Three-index inequalities that P, Q and G leave violated

Example 1: 2-azabutadiene with its C1–C2 bond stretched to 2.40 Å, in STO-3G

2-azabutadiene (C₃H₅N, SMILES C=CN=C, with its heavy atoms numbered from the left), with its C1–C2 bond stretched from 1.33 to 2.40 Å. Its nuclei are fixed at these points, in Å:
C1 −0.179 −1.062 −1.996
C2 0.166 0.751 −0.462
N −0.185 0.738 0.867
C4 0.144 −0.161 1.677
H5 0.002 −0.95 −3.049
H6 −0.575 −2.007 −1.664
H7 0.507 1.723 −0.796
H8 −0.239 −0.108 2.686
H9 0.813 −0.993 1.439
We keep 22 electrons in 21 localized RHF/STO-3G orbitals, and freeze 8 core electrons. Filled in Hartree–Fock: 1 = sp(C1), 2 = σ(C1–H5), 3 = σ(C1–H6), 4 = sp(C2), 5 = σ(C2–N), 6 = σ(C2–H7), 7 = sp(N), 8 = σ(N–C4), 9 = π(N–C4), 10 = σ(C4–H8), 11 = σ(C4–H9). Empty: 12 = p(C1), 13 = σ*(C1–H5), 14 = σ*(C1–H6), 15 = p(C2), 16 = σ*(C2–N), 17 = σ*(C2–H7), 18 = σ*(N–C4), 19 = π*(N–C4), 20 = σ*(C4–H8), 21 = σ*(C4–H9).

H is the Hamiltonian in these orbitals, defined by its integrals rounded to doubles, and E₀ is its lowest singlet energy, in this finite basis and not the continuum. Energies are in millihartree, measured from the Hartree–Fock energy, rounded to −168.35917 hartree. Hartree–Fock means the solution that our iterations reach, which need not be the lowest. Bounds are proved, rounding errors included, and other numbers are only computed. The bounds are rounded outwards, and the windows between them come from the printed numbers. A solve can stop short of its optimum, usually by under 0.1 millihartree, so two solves of the same program can differ slightly.

A lower bound L comes from a semidefinite program that writes H − L as a sum of squares, plus terms that vanish at this electron number and spin. The P, Q and G conditions supply the squares O†O in which O is a sum of terms a_p a_q (P), of terms a†_p a†_q (Q), or of terms a†_p a_q and a constant (G). The T2′ condition supplies (C + u)†(C + u) + (C + v)(C + v)†, whose three-body parts cancel. Here C is a sum of cubic terms a†_p a_q a_r, and u and v are sums of single annihilators. The T1 condition supplies C†C + CC† with C a sum of terms a_p a_q a_r. For a singlet, T1 and T2′ each split by the spin of C, into a doublet and a quartet part. The quartet part of T2′ has no u or v, so it is plain T2. The dual program minimizes the energy over one- and two-electron density matrices that give the vanishing terms a zero mean and no allowed square a negative one. No real state need have these relaxed density matrices. A square's mean is a quadratic form in its coefficients, so each condition says that this form's matrix has no negative eigenvalue. To write it, we normal-order the terms with respect to Hartree–Fock, and count distinct products of spin-orbital operators as orthonormal.

An upper bound comes from a trial state, for which we try two or more choices of orbitals and starting point, suggested by a rough solve with the whole T2′ doublet, and keep the most promising. Apart from the bound, we compute the state's second-order perturbation correction, from a random sample of its terms if there are too many to sum.

A selected-CI trial state of about 1 million determinants in natural orbitals gives E₀ ≤ −456.1, and second-order perturbation theory would lower its energy by 7.0. P, Q and G give E₀ ≥ −590.8, so the window between the bounds is 134.7 wide.

We show by hand that no state has the relaxed density matrices of P, Q and G. Any C that is cubic in creators and annihilators has {C†, C} = C†C + CC† ≥ 0, and this anticommutator is at most a two-electron operator. To find short C that violate it, we take the terms that weigh most in the lowest eigenvectors of the T1 and T2 matrices, up to 900 for each spin and symmetry, and run a beam search over sums of up to four of them. Here are a few, picked for both violation and variety, with their coefficients rounded to integers. Spin orbitals are written as an orbital's number and a spin, n is a†a, and means are in thousandths. Everything is real, so ⟨{B†, A}⟩ = ⟨{A†, B}⟩.

Inequality 1 is of type T1, on 1 = sp(C1), 10 = σ(C4–H8) and 20 = σ*(C4–H8).
Let C = a20↑ a10↑ a1↑.
{C†, C} = 1 − n1↑ − n10↑ − n20↑ + n1↑ n10↑ + n1↑ n20↑ + n10↑ n20↑
operator | trial state | relaxed
n1↑ | 513.5 | 512.8
n10↑ | 989.9 | 982.3
n20↑ | 9.9 | 16.7
n1↑ n10↑ | 508.1 | 500.9
n1↑ n20↑ | 5.1 | 7.4
n10↑ n20↑ | 1.9 | 1.0
At the relaxed density matrices:
⟨{C†, C}⟩ = 1000 − 512.8 − 982.3 − 16.7 + 500.9 + 7.4 + 1.0 = −2.5
That is negative, where the trial state gives 1.8. Imposing T1 on this triple of orbitals, with every choice of spins, raises the lower bound by 0.02.

Inequality 2 is of type T2, on 1 = sp(C1), 10 = σ(C4–H8) and 11 = σ(C4–H9).
Let A = a†10↓ a10↑ a1↑ and B = a†11↓ a10↑ a1↑.
{A†, A} = n10↓ + n1↑ n10↑ − n1↑ n10↓ − n10↑ n10↓
{B†, B} = n11↓ + n1↑ n10↑ − n1↑ n11↓ − n10↑ n11↓
{A†, B} = a†11↓ a10↓ − n1↑ a†11↓ a10↓ − n10↑ a†11↓ a10↓
operator | trial state | relaxed
n10↓ | 989.89 | 982.28
n1↑ n10↑ | 508.08 | 500.86
n1↑ n10↓ | 508.51 | 505.43
n10↑ n10↓ | 986.94 | 980.14
a†11↓ a10↓ | 1.10 | 1.82
n1↑ a†11↓ a10↓ | 0.54 | −2.04
n10↑ a†11↓ a10↓ | 0.57 | 2.23
n11↓ | 989.07 | 980.58
n1↑ n11↓ | 508.15 | 504.73
n10↑ n11↓ | 979.56 | 968.85
At the relaxed density matrices:
⟨{A†, A}⟩ = 982.28 + 500.86 − 505.43 − 980.14 = −2.43
⟨{B†, B}⟩ = 980.58 + 500.86 − 504.73 − 968.85 = 7.86
⟨{A†, B}⟩ = 1.82 + 2.04 − 2.23 = 1.63
Take C = 4A − B. Then ⟨{C†, C}⟩ = −16·2.43 + 7.86 − 8·1.63 = −44.06.
That is negative, where the trial state gives 49.84. Imposing T2′ on these triples of orbitals, with every choice of spins and any u and v, raises the lower bound by less than 0.01.

Inequality 3 is of type T1, on 4 = sp(C2), 11 = σ(C4–H9), 12 = p(C1) and 21 = σ*(C4–H9).
Let A = a21↑ a11↑ a4↓ and B = a12↑ a11↑ a21↓.
{A†, A} = 1 − n11↑ − n21↑ − n4↓ + n11↑ n21↑ + n4↓ n11↑ + n4↓ n21↑
{B†, B} = 1 − n11↑ − n12↑ − n21↓ + n11↑ n12↑ + n11↑ n21↓ + n12↑ n21↓
{A†, B} = a†21↑ a†4↓ a21↓ a12↑
operator | trial state | relaxed
n11↑ | 989.07 | 980.58
n21↑ | 11.41 | 18.38
n4↓ | 705.29 | 738.49
n11↑ n21↑ | 3.01 | 1.97
n4↓ n11↑ | 697.36 | 725.36
n4↓ n21↑ | 8.07 | 10.00
a†21↑ a†4↓ a21↓ a12↑ | 0.14 | 1.53
n12↑ | 335.73 | 348.40
n21↓ | 11.41 | 18.38
n11↑ n12↑ | 331.79 | 337.97
n11↑ n21↓ | 3.62 | 2.35
n12↑ n21↓ | 3.97 | 9.32
At the relaxed density matrices:
⟨{A†, A}⟩ = 1000 − 980.58 − 18.38 − 738.49 + 1.97 + 725.36 + 10.00 = −0.12
⟨{B†, B}⟩ = 1000 − 980.58 − 348.40 − 18.38 + 337.97 + 2.35 + 9.32 = 2.28
⟨{A†, B}⟩ = 1.53
Take C = 2A − B. Then ⟨{C†, C}⟩ = −4·0.12 + 2.28 − 4·1.53 = −4.32.
That is negative, where the trial state gives 13.29. Imposing T1 on these triples of orbitals, with every choice of spins, raises the lower bound by 0.02.

Inequality 4 is of type T1, on 4 = sp(C2), 7 = sp(N), 10 = σ(C4–H8) and 20 = σ*(C4–H8).
Let A = a20↑ a10↑ a4↓ and B = a20↑ a7↑ a4↓.
{A†, A} = 1 − n10↑ − n20↑ − n4↓ + n10↑ n20↑ + n4↓ n10↑ + n4↓ n20↑
{B†, B} = 1 − n7↑ − n20↑ − n4↓ + n7↑ n20↑ + n4↓ n7↑ + n4↓ n20↑
{A†, B} = −a†10↑ a7↑ + n20↑ a†10↑ a7↑ + n4↓ a†10↑ a7↑
operator | trial state | relaxed
n10↑ | 989.89 | 982.28
n20↑ | 9.93 | 16.70
n4↓ | 705.29 | 738.49
n10↑ n20↑ | 1.88 | 1.02
n4↓ n10↑ | 697.99 | 726.82
n4↓ n20↑ | 7.08 | 8.91
a†10↑ a7↑ | 3.56 | 8.86
n20↑ a†10↑ a7↑ | 0.36 | 1.12
n4↓ a†10↑ a7↑ | 3.08 | 6.35
n7↑ | 970.37 | 936.29
n7↑ n20↑ | 9.18 | 10.79
n4↓ n7↑ | 680.18 | 694.52
At the relaxed density matrices:
⟨{A†, A}⟩ = 1000 − 982.28 − 16.70 − 738.49 + 1.02 + 726.82 + 8.91 = −0.72
⟨{B†, B}⟩ = 1000 − 936.29 − 16.70 − 738.49 + 10.79 + 694.52 + 8.91 = 22.74
⟨{A†, B}⟩ = −8.86 + 1.12 + 6.35 = −1.39
Take C = 10A + B. Then ⟨{C†, C}⟩ = −100·0.72 + 22.74 − 20·1.39 = −77.06.
That is negative, where the trial state gives 192.45. Imposing T1 on these triples of orbitals, with every choice of spins, raises the lower bound by 0.02.

Now we try longer operators. For each condition below we find the lowest eigenvector of its whole matrix at the relaxed density matrices of P, Q and G. We rank its cubic terms by their squared coefficient times their diagonal element's height above that eigenvalue. We take the highest, with every choice of spins on the same orbitals, and impose the condition on those alone, with any u and v for T2′. The eigenvalues are those of that smaller matrix, in thousandths. A negative eigenvalue is a violation, and any above −0.05 is shown as 0.

T1 doublet:
cubic terms | lowest eigenvalue | fifth | E₀ ≥ | gain
12 | −8.1 | 0 | −590.7 | 0.1
42 | −23.5 | 0 | −590.3 | 0.5
139 | −34.0 | −5.7 | −589.2 | 1.6
420 | −39.1 | −18.0 | −587.0 | 3.8
1287 | −41.2 | −24.7 | −574.3 | 16.5
3080 (all) | −41.4 | −26.2 | −530.6 | 60.2

T2 quartet:
cubic terms | lowest eigenvalue | fifth | E₀ ≥ | gain
10 | 0 | 0 | −590.8 | 0.0
30 | −10.7 | 0 | −590.6 | 0.2
100 | −24.1 | 0 | −590.1 | 0.7
300 | −34.5 | −7.8 | −588.7 | 2.1
1000 | −40.6 | −18.6 | −577.4 | 13.4
4410 (all) | −41.8 | −24.4 | −541.8 | 49.0

T2′ doublet:
cubic terms | lowest eigenvalue | fifth | E₀ ≥ | gain
16 | 0 | 0 | −590.8 | 0.0
46 | −14.9 | 0 | −590.4 | 0.4
157 | −48.0 | −8.4 | −587.4 | 3.4
470 | −75.4 | −25.2 | −577.8 | 13.0
1493 | −93.8 | −52.7 | −538.2 | 52.6
4197 | −102.6 | −68.4 | −493.7 | 97.1
9261 (all) | −104.3 | −73.6 | −471.5 | 119.3

Example 2: 2-azabutadiene with its C1–C2–N–C4 dihedral at 180°, in the valence orbitals of 6-31G

The definitions and methods carry over from above, with every symbol now referring to this example.

2-azabutadiene (C₃H₅N, SMILES C=CN=C, with its heavy atoms numbered from the left), turned about its C2–N bond so that the dihedral C1–C2–N–C4 is 180° (from 52°). Its nuclei are fixed at these points, in Å:
C1 −1.097 0.002 −1.43
C2 −0.014 −0.015 −0.66
N −0.023 0.003 0.714
C4 1.008 −0.013 1.429
H5 −1.028 0.111 −2.497
H6 −2.086 −0.039 −1.004
H7 0.981 0.086 −1.075
H8 0.888 −0.061 2.502
H9 2.029 0.038 1.041
We keep 22 electrons in 21 localized RHF/6-31G valence orbitals, freeze 8 core electrons and leave out everything beyond the span of the intrinsic atomic orbitals (built on a minimal ANO-RCC basis). Filled in Hartree–Fock: 1 = σ(C1–C2), 2 = π(C1–C2), 3 = σ(C1–H5), 4 = σ(C1–H6), 5 = σ(C2–N), 6 = σ(C2–H7), 7 = sp(N), 8 = σ(N–C4), 9 = π(N–C4), 10 = σ(C4–H8), 11 = σ(C4–H9). Empty: 12 = σ*(C1–C2), 13 = π*(C1–C2), 14 = σ*(C1–H5), 15 = σ*(C1–H6), 16 = σ*(C2–N), 17 = σ*(C2–H7), 18 = σ*(N–C4), 19 = π*(N–C4), 20 = σ*(C4–H8), 21 = σ*(C4–H9).

Energies are in millihartree, measured from the Hartree–Fock energy, rounded to −170.82924 hartree.

A selected-CI trial state of about 500,000 determinants in localized orbitals gives E₀ ≤ −272.4, and second-order perturbation theory would lower its energy by 0.98. P, Q and G give E₀ ≥ −372.8, so the window between the bounds is 100.4 wide.

Inequality 1 is of type T1, on 11 = σ(C4–H9), 19 = π*(N–C4) and 21 = σ*(C4–H9).
Let C = a21↑ a19↑ a11↓.
{C†, C} = 1 − n19↑ − n21↑ − n11↓ + n19↑ n21↑ + n11↓ n19↑ + n11↓ n21↑
operator | trial state | relaxed
n19↑ | 43.36 | 64.55
n21↑ | 11.86 | 16.10
n11↓ | 989.23 | 984.13
n19↑ n21↑ | 0.76 | 7.36
n11↓ n19↑ | 42.19 | 54.81
n11↓ n21↑ | 3.37 | 1.66
At the relaxed density matrices:
⟨{C†, C}⟩ = 1000 − 64.55 − 16.10 − 984.13 + 7.36 + 54.81 + 1.66 = −0.95
That is negative, where the trial state gives 1.87. Imposing T1 on this triple of orbitals, with every choice of spins, raises the lower bound by 0.02.

Inequality 2 is of type T1, on 9 = π(N–C4), 13 = π*(C1–C2) and 19 = π*(N–C4).
Let C = a19↑ a13↑ a9↑.
{C†, C} = 1 − n9↑ − n13↑ − n19↑ + n9↑ n13↑ + n9↑ n19↑ + n13↑ n19↑
operator | trial state | relaxed
n9↑ | 959.56 | 948.67
n13↑ | 42.64 | 58.98
n19↑ | 43.36 | 64.55
n9↑ n13↑ | 38.09 | 39.27
n9↑ n19↑ | 7.58 | 18.62
n13↑ n19↑ | 1.97 | 13.38
At the relaxed density matrices:
⟨{C†, C}⟩ = 1000 − 948.67 − 58.98 − 64.55 + 39.27 + 18.62 + 13.38 = −0.93
That is negative, where the trial state gives 2.08. Imposing T1 on this triple of orbitals, with every choice of spins, raises the lower bound by less than 0.01.

Inequality 3 is of type T2, on 9 = π(N–C4), 11 = σ(C4–H9), 19 = π*(N–C4) and 21 = σ*(C4–H9).
Let A = a†11↓ a21↑ a11↑ and B = a†9↓ a19↑ a11↑.
{A†, A} = n11↓ + n11↑ n21↑ − n11↑ n11↓ − n11↓ n21↑
{B†, B} = n9↓ + n11↑ n19↑ − n9↓ n11↑ − n9↓ n19↑
{A†, B} = −a†21↑ a†9↓ a11↓ a19↑
operator | trial state | relaxed
n11↓ | 989.23 | 984.13
n11↑ n21↑ | 2.63 | 1.09
n11↑ n11↓ | 986.64 | 983.32
n11↓ n21↑ | 3.37 | 1.66
a†21↑ a†9↓ a11↓ a19↑ | 4.80 | 8.48
n9↓ | 959.56 | 948.67
n11↑ n19↑ | 42.14 | 55.68
n9↓ n11↑ | 950.02 | 939.22
n9↓ n19↑ | 12.11 | 23.56
At the relaxed density matrices:
⟨{A†, A}⟩ = 984.13 + 1.09 − 983.32 − 1.66 = 0.24
⟨{B†, B}⟩ = 948.67 + 55.68 − 939.22 − 23.56 = 41.57
⟨{A†, B}⟩ = −8.48
Take C = 4A + B. Then ⟨{C†, C}⟩ = 16·0.24 + 41.57 − 8·8.48 = −22.43.
That is negative, where the trial state gives 30.77. Imposing T2′ on these triples of orbitals, with every choice of spins and any u and v, raises the lower bound by 0.16.

Inequality 4 is of type T2, on 9 = π(N–C4), 10 = σ(C4–H8), 19 = π*(N–C4) and 20 = σ*(C4–H8).
Let A = a†10↓ a20↑ a10↑ and B = a†9↓ a19↑ a10↑.
{A†, A} = n10↓ + n10↑ n20↑ − n10↑ n10↓ − n10↓ n20↑
{B†, B} = n9↓ + n10↑ n19↑ − n9↓ n10↑ − n9↓ n19↑
{A†, B} = −a†20↑ a†9↓ a10↓ a19↑
operator | trial state | relaxed
n10↓ | 989.00 | 984.40
n10↑ n20↑ | 1.66 | 0.70
n10↑ n10↓ | 986.38 | 983.45
n10↓ n20↑ | 2.28 | 1.17
a†20↑ a†9↓ a10↓ a19↑ | 5.01 | 8.70
n9↓ | 959.56 | 948.67
n10↑ n19↑ | 42.09 | 56.11
n9↓ n10↑ | 949.85 | 939.75
n9↓ n19↑ | 12.11 | 23.56
At the relaxed density matrices:
⟨{A†, A}⟩ = 984.40 + 0.70 − 983.45 − 1.17 = 0.48
⟨{B†, B}⟩ = 948.67 + 56.11 − 939.75 − 23.56 = 41.47
⟨{A†, B}⟩ = −8.70
Take C = 4A + B. Then ⟨{C†, C}⟩ = 16·0.48 + 41.47 − 8·8.70 = −20.45.
That is negative, where the trial state gives 31.61. Imposing T2′ on these triples of orbitals, with every choice of spins and any u and v, raises the lower bound by 0.12.

Inequality 5 is of type T2, on 9 = π(N–C4), 10 = σ(C4–H8), 11 = σ(C4–H9), 20 = σ*(C4–H8) and 21 = σ*(C4–H9).
Let A = a†11↓ a10↓ a11↑, B = a†21↓ a20↓ a11↑ and D = a†11↓ a9↓ a9↑.
{A†, A} = n11↓ + n10↓ n11↑ − n11↑ n11↓ − n10↓ n11↓
{B†, B} = n21↓ + n11↑ n20↓ − n11↑ n21↓ − n20↓ n21↓
{D†, D} = n11↓ + n9↑ n9↓ − n9↑ n11↓ − n9↓ n11↓
{A†, B} = a†10↓ a†21↓ a20↓ a11↓
{A†, D} = a†11↑ a†10↓ a9↓ a9↑
{B†, D} = 0
operator | trial state | relaxed
n11↓ | 989.23 | 984.13
n10↓ n11↑ | 978.95 | 974.30
n11↑ n11↓ | 986.64 | 983.32
n10↓ n11↓ | 978.45 | 974.18
a†10↓ a†21↓ a20↓ a11↓ | −3.52 | −5.01
a†11↑ a†10↓ a9↓ a9↑ | 1.27 | 5.43
n21↓ | 11.86 | 16.10
n11↑ n20↓ | 10.30 | 9.32
n11↑ n21↓ | 3.37 | 1.66
n20↓ n21↓ | 0.21 | 5.72
n9↑ n9↓ | 947.54 | 929.79
n9↑ n11↓ | 950.02 | 939.22
n9↓ n11↓ | 949.34 | 939.05
At the relaxed density matrices:
⟨{A†, A}⟩ = 984.13 + 974.30 − 983.32 − 974.18 = 0.93
⟨{B†, B}⟩ = 16.10 + 9.32 − 1.66 − 5.72 = 18.04
⟨{D†, D}⟩ = 984.13 + 929.79 − 939.22 − 939.05 = 35.65
⟨{A†, B}⟩ = −5.01
⟨{A†, D}⟩ = 5.43
Take C = 5A + B − D. Then ⟨{C†, C}⟩ = 25·0.93 + 18.04 + 35.65 − 10·5.01 − 10·5.43 = −27.46.
That is negative, where the trial state gives 85.34. Imposing T2′ on these triples of orbitals, with every choice of spins and any u and v, raises the lower bound by 0.15.

Inequality 6 is of type T1, on 2 = π(C1–C2), 5 = σ(C2–N), 9 = π(N–C4), 13 = π*(C1–C2), 16 = σ*(C2–N) and 19 = π*(N–C4).
Let A = a13↑ a9↑ a2↑, B = a19↑ a9↑ a2↑ and D = a16↑ a5↑ a2↑.
{A†, A} = 1 − n2↑ − n9↑ − n13↑ + n2↑ n9↑ + n2↑ n13↑ + n9↑ n13↑
{B†, B} = 1 − n2↑ − n9↑ − n19↑ + n2↑ n9↑ + n2↑ n19↑ + n9↑ n19↑
{D†, D} = 1 − n2↑ − n5↑ − n16↑ + n2↑ n5↑ + n2↑ n16↑ + n5↑ n16↑
{A†, B} = −a†13↑ a19↑ + n2↑ a†13↑ a19↑ + n9↑ a†13↑ a19↑
{A†, D} = a†9↑ a†13↑ a16↑ a5↑
{B†, D} = a†9↑ a†19↑ a16↑ a5↑
operator | trial state | relaxed
n2↑ | 956.7 | 943.5
n9↑ | 959.6 | 948.7
n13↑ | 42.6 | 59.0
n2↑ n9↑ | 918.0 | 904.0
n2↑ n13↑ | 5.8 | 11.5
n9↑ n13↑ | 38.1 | 39.3
a†13↑ a19↑ | −10.5 | −21.7
n2↑ a†13↑ a19↑ | −3.7 | −12.2
n9↑ a†13↑ a19↑ | −7.2 | −16.2
a†9↑ a†13↑ a16↑ a5↑ | 0.1 | 1.4
n19↑ | 43.4 | 64.5
n2↑ n19↑ | 37.5 | 42.1
n9↑ n19↑ | 7.6 | 18.6
a†9↑ a†19↑ a16↑ a5↑ | 0.3 | 0.3
n5↑ | 989.0 | 983.3
n16↑ | 11.9 | 17.6
n2↑ n5↑ | 946.4 | 933.6
n2↑ n16↑ | 10.7 | 10.7
n5↑ n16↑ | 3.1 | 2.1
At the relaxed density matrices:
⟨{A†, A}⟩ = 1000 − 943.5 − 948.7 − 59.0 + 904.0 + 11.5 + 39.3 = 3.6
⟨{B†, B}⟩ = 1000 − 943.5 − 948.7 − 64.5 + 904.0 + 42.1 + 18.6 = 8.0
⟨{D†, D}⟩ = 1000 − 943.5 − 983.3 − 17.6 + 933.6 + 10.7 + 2.1 = 2.0
⟨{A†, B}⟩ = 21.7 − 12.2 − 16.2 = −6.7
⟨{A†, D}⟩ = 1.4
⟨{B†, D}⟩ = 0.3
Take C = 3A + 2B − D. Then ⟨{C†, C}⟩ = 9·3.6 + 4·8.0 + 2.0 − 12·6.7 − 6·1.4 − 4·0.3 = −23.6.
That is negative, where the trial state gives 36.6. Imposing T1 on these triples of orbitals, with every choice of spins, raises the lower bound by 0.02.

Inequality 7 is of type T1, on 9 = π(N–C4), 11 = σ(C4–H9), 18 = σ*(N–C4), 19 = π*(N–C4) and 21 = σ*(C4–H9).
Let A = a21↑ a11↑ a19↓, B = a21↑ a19↑ a11↓, D = a21↑ a9↑ a21↓ and F = a21↑ a18↑ a9↓.
{A†, A} = 1 − n11↑ − n21↑ − n19↓ + n11↑ n21↑ + n11↑ n19↓ + n19↓ n21↑
{B†, B} = 1 − n19↑ − n21↑ − n11↓ + n19↑ n21↑ + n11↓ n19↑ + n11↓ n21↑
{D†, D} = 1 − n9↑ − n21↑ − n21↓ + n9↑ n21↑ + n9↑ n21↓ + n21↑ n21↓
{F†, F} = 1 − n18↑ − n21↑ − n9↓ + n18↑ n21↑ + n9↓ n18↑ + n9↓ n21↑
{A†, B} = a†11↑ a†19↓ a11↓ a19↑
{A†, D} = a†11↑ a†19↓ a21↓ a9↑
{A†, F} = a†11↑ a†19↓ a9↓ a18↑
{B†, D} = a†19↑ a†11↓ a21↓ a9↑
{B†, F} = a†19↑ a†11↓ a9↓ a18↑
{D†, F} = a†9↑ a†21↓ a9↓ a18↑
operator | trial state | relaxed
n11↑ | 989.23 | 984.13
n21↑ | 11.86 | 16.10
n19↓ | 43.36 | 64.55
n11↑ n21↑ | 2.63 | 1.09
n11↑ n19↓ | 42.19 | 54.81
n19↓ n21↑ | 1.76 | 9.26
a†11↑ a†19↓ a11↓ a19↑ | 0.05 | −0.87
a†11↑ a†19↓ a21↓ a9↑ | 4.80 | 8.48
a†11↑ a†19↓ a9↓ a18↑ | −2.11 | −4.89
n19↑ | 43.36 | 64.55
n11↓ | 989.23 | 984.13
n19↑ n21↑ | 0.76 | 7.36
n11↓ n19↑ | 42.19 | 54.81
n11↓ n21↑ | 3.37 | 1.66
a†19↑ a†11↓ a21↓ a9↑ | −0.58 | 0.99
a†19↑ a†11↓ a9↓ a18↑ | −0.74 | −2.13
n9↑ | 959.56 | 948.67
n21↓ | 11.86 | 16.10
n9↑ n21↑ | 10.70 | 10.72
n9↑ n21↓ | 10.51 | 10.10
n21↑ n21↓ | 8.35 | 13.95
a†9↑ a†21↓ a9↓ a18↑ | −0.06 | −0.82
n18↑ | 10.49 | 14.19
n9↓ | 959.56 | 948.67
n18↑ n21↑ | 0.30 | 5.50
n9↓ n18↑ | 7.09 | 7.77
n9↓ n21↑ | 10.51 | 10.10
At the relaxed density matrices:
⟨{A†, A}⟩ = 1000 − 984.13 − 16.10 − 64.55 + 1.09 + 54.81 + 9.26 = 0.38
⟨{B†, B}⟩ = 1000 − 64.55 − 16.10 − 984.13 + 7.36 + 54.81 + 1.66 = −0.95
⟨{D†, D}⟩ = 1000 − 948.67 − 16.10 − 16.10 + 10.72 + 10.10 + 13.95 = 53.90
⟨{F†, F}⟩ = 1000 − 14.19 − 16.10 − 948.67 + 5.50 + 7.77 + 10.10 = 44.41
⟨{A†, B}⟩ = −0.87
⟨{A†, D}⟩ = 8.48
⟨{A†, F}⟩ = −4.89
⟨{B†, D}⟩ = 0.99
⟨{B†, F}⟩ = −2.13
⟨{D†, F}⟩ = −0.82
Take C = 5A + 4B − D + F. Then ⟨{C†, C}⟩ = 25·0.38 − 16·0.95 + 53.90 + 44.41 − 40·0.87 − 10·8.48 − 10·4.89 − 8·0.99 − 8·2.13 + 2·0.82 = −99.21.
That is negative, where the trial state gives 97.18. Imposing T1 on these triples of orbitals, with every choice of spins, raises the lower bound by 0.07.

Now we try longer operators.

T1 doublet:
cubic terms | lowest eigenvalue | fifth | E₀ ≥ | gain
11 | −5.0 | 0 | −372.7 | 0.1
40 | −8.9 | 0 | −372.5 | 0.3
157 | −11.5 | −4.3 | −370.4 | 2.4
453 | −13.3 | −7.6 | −364.3 | 8.5
1255 | −14.3 | −10.9 | −350.3 | 22.5
3080 (all) | −14.3 | −12.2 | −323.3 | 49.5

T1 quartet:
cubic terms | lowest eigenvalue | fifth | E₀ ≥ | gain
10 | −3.8 | 0 | −372.7 | 0.1
30 | −4.7 | 0 | −372.5 | 0.3
100 | −6.3 | −1.3 | −372.0 | 0.8
300 | −7.4 | −3.9 | −369.4 | 3.4
1330 (all) | −7.7 | −6.3 | −355.7 | 17.1

T2′ doublet:
cubic terms | lowest eigenvalue | fifth | E₀ ≥ | gain
17 | 0 | 0 | −372.8 | 0.0
49 | −8.5 | 0 | −372.2 | 0.6
159 | −25.2 | −3.4 | −369.5 | 3.3
477 | −35.3 | −8.9 | −363.0 | 9.8
1481 | −42.6 | −16.7 | −344.0 | 28.8
3749 | −44.7 | −23.2 | −321.4 | 51.4
9261 (all) | −44.9 | −38.0 | −276.3 | 96.5